How small can the thorium atom be?

The thorium atom has 90 electrons and a fixed nucleus, with H = Σᵢ(−½∇ᵢ² − 90/rᵢ) + W (continuum, nonrelativistic, atomic units), where W sums 1/rᵢⱼ over 4005 pairs. What do bounds on energies prove about ⟨Σrᵢ⟩, ⟨Σrᵢ²⟩ and ⟨Σ1/rᵢ²⟩ in an exact ground state, of energy E?

Bounds are rounded outwards (lower ones down, upper ones up), as are the two percentages that pin ⟨Σ1/rᵢ²⟩. The gap and percentages come from the printed numbers.

The Hartree–Fock determinant [Rn] 5f² 6d 7s ⁵K gives E ≤ −24359. So for an observable A and any number t, a lower bound L on H + tA gives, in the ground state, t⟨A⟩ ≥ L − E ≥ L + 24359. Smearing the 90 electrons to Gaussians of width s lowers their repulsion, and their difference from a screening charge (charges q shaped like exp(−r²/a²)) has a positive Coulomb energy. Dropping that square gives Onsager's inequality W ≥ Σᵢu(rᵢ) − D, with u(r) = maxₛ[Σq erf(r/√(a² + s²))/r − 1/(√(2π)s)] and D = ΣΣqq′/√(π(a² + a′²)). That leaves independent electrons, whose lowest levels we add up. At t = 0, (q, a) = (3.9, 0.024), (16.3, 0.091), (39, 0.29), (28.8, 0.98) gives D ≤ 9467.25 (the unrounded sum of self-energies near 253, 1165, 2092, 338 and cross terms near 762, 590, 129, 2360, 538, 1240). At a few radii, with one term for each Gaussian and the smeared electron's self-energy last, adding the terms as rounded:

r | best s | u(r) | screened charge 90 − ru
0.01 | 0.012 | 157 + 200 + 152 + 33 − 33 = 509 | 84.9
0.03 | 0.017 | 111 + 192 + 151 + 33 − 23 = 464 | 76.1
0.1 | 0.036 | 39.0 + 138.8 + 144.9 + 33.0 − 11.1 = 344.6 | 55.5
0.3 | 0.085 | 13.0 + 54.3 + 109.2 + 32.0 − 4.7 = 203.8 | 28.9
1 | 0.31 | 3.90 + 16.30 + 38.97 + 23.94 − 1.29 = 81.82 | 8.2
3 | 1.2 | 1.30 + 5.43 + 12.99 + 9.54 − 0.33 = 28.93 | 3.2
10 | 4.2 | 0.390 + 1.629 + 3.897 + 2.877 − 0.095 = 8.698 | 3.0

Lower bounds on the filled levels of −½∇² − 90/r + u are 1s² −3557.16, 2s² −618.80, 2p⁶ −600.09, 3s² −156.25, 3p⁶ −146.67, 3d¹⁰ −128.31, 4s² −39.35, 4p⁶ −34.89, 4d¹⁰ −26.48, 4f¹⁴ −14.82, 5s² −8.75, 5p⁶ −7.01, 5d¹⁰ −3.94, 6s² −1.53, 6p⁶ −1.11, 6d⁴ −0.58, so E ≥ −15299.40 − 9467.25 ≥ −24767. That gap, 408 or 1.7% of the upper bound's size, gets divided by t, so t can't be small, while a large t distorts the atom.

The virial theorem puts the kinetic energy at T ≤ 24767. Hardy's inequality gives ⟨Σ1/rᵢ²⟩ ≤ 8T ≤ 198136. Filling oscillator shells, 2 × 1.5 + 6 × 2.5 + 12 × 3.5 + 20 × 4.5 + 30 × 5.5 + 20 × 6.5 = 445, gives ⟨Σrᵢ²⟩ ≥ 445²/2T ≥ 3. Filling hydrogenic ones gives ⟨Σ1/rᵢ⟩ ≤ 2√((2/2 + 8/8 + 18/18 + 32/32 + 30/50)T) ≤ 676, so ⟨Σrᵢ⟩ ≥ 90²/676 ≥ 11.9. Adding tA to the one-electron potential, and refitting the screening, gives, around the best t:

A | t | L | ⟨A⟩
Σ1/rᵢ² | −0.02 | −25712 | ≤ 67650
Σ1/rᵢ² | −0.05 | −27555 | ≤ 63920
Σ1/rᵢ² | −0.1 | −33593 | ≤ 92340
Σ1/rᵢ² | 0.03 | −23614 | ≥ 24833
Σ1/rᵢ² | 0.07 | −22397 | ≥ 28028
Σ1/rᵢ² | 0.15 | −20602 | ≥ 25046
Σrᵢ | 50 | −22902 | ≥ 29.1
Σrᵢ | 100 | −21331 | ≥ 30.2
Σrᵢ | 200 | −18521 | ≥ 29.1
Σrᵢ² | 30 | −24021 | ≥ 11
Σrᵢ² | 70 | −23338 | ≥ 14
Σrᵢ² | 150 | −22250 | ≥ 14

With the term 70r², (q, a) = (2.5, 0.019), (9.3, 0.062), (25.8, 0.17), (52.5, 0.45) gives D ≤ 11738.51 and, per electron, the lower bounds 1s² −3514.55, 2s² −578.82, 2p⁶ −559.79, 3s² −119.14, 3p⁶ −109.41, 3d¹⁰ −90.61, 4s² −3.61, 4p⁶ 0.88, 4d¹⁰ 9.38, 4f¹⁴ 21.02, 5s² 38.32, 5p⁶ 40.58, 5d¹⁰ 44.67, 5f¹² 49.51, so H + tA ≥ −11599.24 − 11738.51 ≥ −23338. Hence ⟨Σrᵢ²⟩ ≥ (−23338 + 24359)/70 ≥ 14. Compared with t = 0, this filling has 12 more in 5f, with 2 fewer in 6s, 6 fewer in 6p and 4 fewer in 6d.

With the term 100r, (q, a) = (2.5, 0.019), (9.4, 0.062), (27.4, 0.17), (50.8, 0.44) gives D ≤ 12136.01 and, per electron, the lower bounds 1s² −3502.00, 2s² −562.53, 2p⁶ −544.20, 3s² −97.41, 3p⁶ −88.13, 3d¹⁰ −70.37, 4s² 25.20, 4p⁶ 29.56, 4d¹⁰ 37.69, 4f¹⁴ 48.57, 5s² 71.37, 5p⁶ 73.54, 5d¹⁰ 77.42, 5f¹² 81.99, so H + tA ≥ −9194.86 − 12136.01 ≥ −21331. Hence ⟨Σrᵢ⟩ ≥ (−21331 + 24359)/100 ≥ 30.2.

The term −0.05/r² lowers the effective l of s states to √(¼ − 0.1) − ½ = −0.11. Then (q, a) = (3.7, 0.021), (15.7, 0.085), (39, 0.28), (29.2, 0.95) gives D ≤ 9599.88 and, per electron, the lower bounds 1s² −4627.76, 2s² −726.27, 2p⁶ −625.53, 3s² −180.29, 3p⁶ −152.16, 3d¹⁰ −130.54, 4s² −45.82, 4p⁶ −36.37, 4d¹⁰ −27.07, 4f¹⁴ −15.08, 5s² −10.58, 5p⁶ −7.51, 5d¹⁰ −4.20, 6s² −1.99, 6p⁶ −1.32, 5f⁴ −0.75, so H + tA ≥ −17954.98 − 9599.88 ≥ −27555. Hence ⟨Σ1/rᵢ²⟩ ≤ (−27555 + 24359)/(−0.05) ≤ 63920.

For comparison, per electron in the determinant's (not canonical) orbitals:

subshell | ⟨1/r²⟩ | ⟨r⟩ | ⟨r²⟩
1s | 16033 | 0.0168 | 0.000378
2s | 1815 | 0.0703 | 0.00580
2p | 607 | 0.0593 | 0.00426
3s | 424 | 0.175 | 0.0350
3p | 142 | 0.166 | 0.0320
3d | 83.2 | 0.144 | 0.0243
4s | 114 | 0.376 | 0.159
4p | 38.0 | 0.376 | 0.160
4d | 21.2 | 0.373 | 0.160
4f | 12.9 | 0.363 | 0.154
5s | 28.2 | 0.786 | 0.689
5p | 9.12 | 0.824 | 0.759
5d | 4.41 | 0.930 | 0.980
5f | 1.32 | 1.55 | 3.03
6s | 4.86 | 1.82 | 3.71
6p | 1.42 | 2.06 | 4.79
6d | 0.369 | 3.35 | 13.3
7s | 0.343 | 5.72 | 37.0
sum over all 90 | 42895 | 59.1 | 114

So ⟨Σ1/rᵢ²⟩, of which 1s supplies 75%, is pinned between 65% and 150% of the determinant's value. The bound on ⟨Σrᵢ⟩ reaches 51% (from T alone, 20%), and that on ⟨Σrᵢ²⟩, of which 7s supplies 32%, reaches 12% (from T alone, 2.6%). Neither gets an upper bound, since for t < 0 the energy is unbounded below.